Rotating before bounding: six Majorana fermions with six couplings

The γᵢ are Hermitian, with γᵢγⱼ + γⱼγᵢ = 2δᵢⱼ, and act on 8 states, of both fermion parities. A string is a Hermitian product such as iγ₁γ₂, and squares to 1. Enclose the lowest eigenvalue E₀ of
  (a) H = −2iγ₁γ₄ − 3iγ₁γ₆ + 3γ₁γ₂γ₃γ₅ + 3γ₁γ₃γ₄γ₅ + γ₂γ₃γ₄γ₅ + γ₂γ₃γ₄γ₆
  (b) H = 2iγ₁γ₄ + iγ₁γ₆ − 3γ₁γ₂γ₃γ₅ − 2γ₁γ₃γ₄γ₅ + γ₂γ₃γ₄γ₅ + 2γ₂γ₃γ₄γ₆
  (c) H = 2iγ₁γ₄ + 2iγ₁γ₆ + 2γ₁γ₂γ₃γ₅ − γ₁γ₃γ₄γ₅ + γ₂γ₃γ₄γ₅ + 2γ₂γ₃γ₄γ₆

Bounds, including intermediate ones, are rounded outwards (lower ones down, upper ones up). Percentages come from the rounded numbers as printed.

(a) A sum Σ aP of mutually anticommuting strings squares to Σ a², so it is at least −√(Σ a²). Splitting the terms into such groups,
  −2iγ₁γ₄ + γ₂γ₃γ₄γ₅ + γ₂γ₃γ₄γ₆ ≥ −√(4 + 1 + 1) = −√6
  3γ₁γ₂γ₃γ₅ + 3γ₁γ₃γ₄γ₅ − 3iγ₁γ₆ ≥ −√(9 + 9 + 9) = −3√3
and E₀ ≥ −3√3 − √6 ≥ −7.6457.

A unitary U = exp(iθG/2) keeps the spectrum but changes this bound, so G and θ can be chosen to improve it. A string P that anticommutes with G becomes U†PU = cP + i·sPG, where c = cos θ and s = sin θ. G = γ₂γ₃γ₄γ₅ with c = 0.96, s = 0.28 sends
  −2iγ₁γ₄ → −(48i/25)γ₁γ₄ + 0.56γ₁γ₂γ₃γ₅, 3γ₁γ₂γ₃γ₅ → 2.88γ₁γ₂γ₃γ₅ + (21i/25)γ₁γ₄, 3γ₁γ₃γ₄γ₅ → 2.88γ₁γ₃γ₄γ₅ + (21i/25)γ₁γ₂, γ₂γ₃γ₄γ₆ → 0.96γ₂γ₃γ₄γ₆ − (7i/25)γ₅γ₆
and gives H′ = −(27i/25)γ₁γ₄ + 3.44γ₁γ₂γ₃γ₅ − 3iγ₁γ₆ + 2.88γ₁γ₃γ₄γ₅ + (21i/25)γ₁γ₂ + γ₂γ₃γ₄γ₅ + 0.96γ₂γ₃γ₄γ₆ − (7i/25)γ₅γ₆.

Grouping again,
  (21i/25)γ₁γ₂ − (27i/25)γ₁γ₄ + γ₂γ₃γ₄γ₅ + 0.96γ₂γ₃γ₄γ₆ ≥ −1.948
  3.44γ₁γ₂γ₃γ₅ + 2.88γ₁γ₃γ₄γ₅ − 3iγ₁γ₆ − (7i/25)γ₅γ₆ ≥ −5.405
so E₀ ≥ −7.353.

For an upper bound, use the original H and start from the uniform mixture with γ₁γ₃γ₄γ₅ = γ₂γ₃γ₄γ₆ = −1. Apply U in turn for
  G = iγ₂γ₄, c₁ = 21/29, s₁ = 20/29
  G = γ₁γ₂γ₃γ₄, c₂ = 15/17, s₂ = 8/17
  G = γ₁γ₂γ₃γ₆, c₃ = 4/5, s₃ = −3/5
Only products of the fixed strings have nonzero means in the starting state, so ⟨iγ₁γ₄⟩ = −c₂s₃ = 9/17, ⟨iγ₁γ₆⟩ = s₂ = 8/17, ⟨γ₁γ₂γ₃γ₅⟩ = −s₁c₂c₃ = −240/493, ⟨γ₁γ₃γ₄γ₅⟩ = −c₁c₂ = −315/493, ⟨γ₂γ₃γ₄γ₅⟩ = 0, ⟨γ₂γ₃γ₄γ₆⟩ = −c₂c₃ = −12/17. This gives ⟨H⟩ = −2·(9/17) − 3·(8/17) + 3·(−240/493) + 3·(−315/493) − 12/17 = −3231/493 ≤ −6.5537.

Hence −7.353 ≤ E₀ ≤ −6.5537, a gap of 12% of the trial energy's depth below the spectrum's mean (at 0). Numerically (uncertified) E₀ ≈ −7.3278, so the upper bound has 97% of the slack.

(b) Grouping the terms,
  2iγ₁γ₄ + γ₂γ₃γ₄γ₅ + 2γ₂γ₃γ₄γ₆ ≥ −√(4 + 1 + 4) = −3
  −3γ₁γ₂γ₃γ₅ − 2γ₁γ₃γ₄γ₅ + iγ₁γ₆ ≥ −√(9 + 4 + 1) = −√14
and E₀ ≥ −3 − √14 ≥ −6.7417.

G = γ₂γ₃γ₄γ₅ with c = 0.6, s = −0.8 sends
  2iγ₁γ₄ → (6i/5)γ₁γ₄ + 1.6γ₁γ₂γ₃γ₅, −3γ₁γ₂γ₃γ₅ → −1.8γ₁γ₂γ₃γ₅ + (12i/5)γ₁γ₄, −2γ₁γ₃γ₄γ₅ → −1.2γ₁γ₃γ₄γ₅ + (8i/5)γ₁γ₂, 2γ₂γ₃γ₄γ₆ → 1.2γ₂γ₃γ₄γ₆ + (8i/5)γ₅γ₆
and gives H′ = (18i/5)γ₁γ₄ − 0.2γ₁γ₂γ₃γ₅ + iγ₁γ₆ − 1.2γ₁γ₃γ₄γ₅ + (8i/5)γ₁γ₂ + γ₂γ₃γ₄γ₅ + 1.2γ₂γ₃γ₄γ₆ + (8i/5)γ₅γ₆.

Grouping again,
  (8i/5)γ₁γ₂ + (18i/5)γ₁γ₄ + γ₂γ₃γ₄γ₅ + 1.2γ₂γ₃γ₄γ₆ ≥ −4.238
  −0.2γ₁γ₂γ₃γ₅ − 1.2γ₁γ₃γ₄γ₅ + iγ₁γ₆ + (8i/5)γ₅γ₆ ≥ −2.245
so E₀ ≥ −6.483.

For an upper bound, use the original H and start from the uniform mixture with γ₁γ₂γ₃γ₅ = 1, γ₂γ₃γ₄γ₆ = −1. Apply U in turn for
  G = iγ₂γ₄, c₁ = 4/5, s₁ = −3/5
  G = γ₁γ₂γ₃γ₆, c₂ = 12/13, s₂ = 5/13
  G = iγ₅γ₆, c₃ = 40/41, s₃ = −9/41
  G = γ₁γ₂γ₃γ₄, c₄ = 40/41, s₄ = −9/41
Then ⟨iγ₁γ₄⟩ = −s₂ = −5/13, ⟨iγ₁γ₆⟩ = c₂c₃s₄ = −4320/21853, ⟨γ₁γ₂γ₃γ₅⟩ = c₁c₂c₃c₄ = 15360/21853, ⟨γ₁γ₃γ₄γ₅⟩ = −s₁c₃c₄ = 960/1681, ⟨γ₂γ₃γ₄γ₅⟩ = c₂s₃c₄ = −4320/21853, ⟨γ₂γ₃γ₄γ₆⟩ = −c₂c₃c₄ = −19200/21853. This gives ⟨H⟩ = 2·(−5/13) − 4320/21853 − 3·(15360/21853) − 2·(960/1681) − 4320/21853 + 2·(−19200/21853) = −3290/533 ≤ −6.1726.

Hence −6.483 ≤ E₀ ≤ −6.1726, a gap of 5.0% of the trial energy's depth below the spectrum's mean (at 0). Numerically E₀ ≈ −6.4415, so the upper bound has 87% of the slack.

(c) Grouping the terms,
  2iγ₁γ₄ + 2iγ₁γ₆ + 2γ₂γ₃γ₄γ₆ ≥ −√(4 + 4 + 4) = −2√3
  2γ₁γ₂γ₃γ₅ − γ₁γ₃γ₄γ₅ + γ₂γ₃γ₄γ₅ ≥ −√(4 + 1 + 1) = −√6
and E₀ ≥ −2√3 − √6 ≥ −5.9136.

G = γ₂γ₃γ₄γ₅ with c = 0.6, s = −0.8 sends
  2iγ₁γ₄ → (6i/5)γ₁γ₄ + 1.6γ₁γ₂γ₃γ₅, 2γ₁γ₂γ₃γ₅ → 1.2γ₁γ₂γ₃γ₅ − (8i/5)γ₁γ₄, −γ₁γ₃γ₄γ₅ → −0.6γ₁γ₃γ₄γ₅ + (4i/5)γ₁γ₂, 2γ₂γ₃γ₄γ₆ → 1.2γ₂γ₃γ₄γ₆ + (8i/5)γ₅γ₆
and gives H′ = −(2i/5)γ₁γ₄ + 2.8γ₁γ₂γ₃γ₅ + 2iγ₁γ₆ − 0.6γ₁γ₃γ₄γ₅ + (4i/5)γ₁γ₂ + γ₂γ₃γ₄γ₅ + 1.2γ₂γ₃γ₄γ₆ + (8i/5)γ₅γ₆.

Grouping again,
  (4i/5)γ₁γ₂ − (2i/5)γ₁γ₄ + γ₂γ₃γ₄γ₅ + 1.2γ₂γ₃γ₄γ₆ ≥ −1.8
  2.8γ₁γ₂γ₃γ₅ − 0.6γ₁γ₃γ₄γ₅ + 2iγ₁γ₆ + (8i/5)γ₅γ₆ ≥ −3.842
so E₀ ≥ −5.642.

For an upper bound, use the original H and start from the uniform mixture with γ₁γ₂γ₃γ₅ = γ₂γ₃γ₄γ₆ = −1. Apply U in turn for
  G = γ₁γ₂γ₃γ₄, c₁ = 15/17, s₁ = −8/17
  G = γ₂γ₃γ₄γ₅, c₂ = 15/17, s₂ = −8/17
  G = iγ₂γ₄, c₃ = 24/25, s₃ = 7/25
  G = iγ₅γ₆, c₄ = 40/41, s₄ = −9/41
Then ⟨iγ₁γ₄⟩ = c₁s₂c₃ = −576/1445, ⟨iγ₁γ₆⟩ = s₁c₄ = −320/697, ⟨γ₁γ₂γ₃γ₅⟩ = −c₁c₂c₃c₄ = −8640/11849, ⟨γ₁γ₃γ₄γ₅⟩ = c₁c₂s₃c₄ = 2520/11849, ⟨γ₂γ₃γ₄γ₅⟩ = c₁c₂s₄ = −2025/11849, ⟨γ₂γ₃γ₄γ₆⟩ = −c₁c₂c₄ = −9000/11849. This gives ⟨H⟩ = 2·(−576/1445) + 2·(−320/697) + 2·(−8640/11849) − 2520/11849 − 2025/11849 + 2·(−9000/11849) ≤ −5.0764.

Hence −5.642 ≤ E₀ ≤ −5.0764, a gap of 11% of the trial energy's depth below the spectrum's mean (at 0). Numerically E₀ ≈ −5.6390, so the upper bound has over 99% of the slack.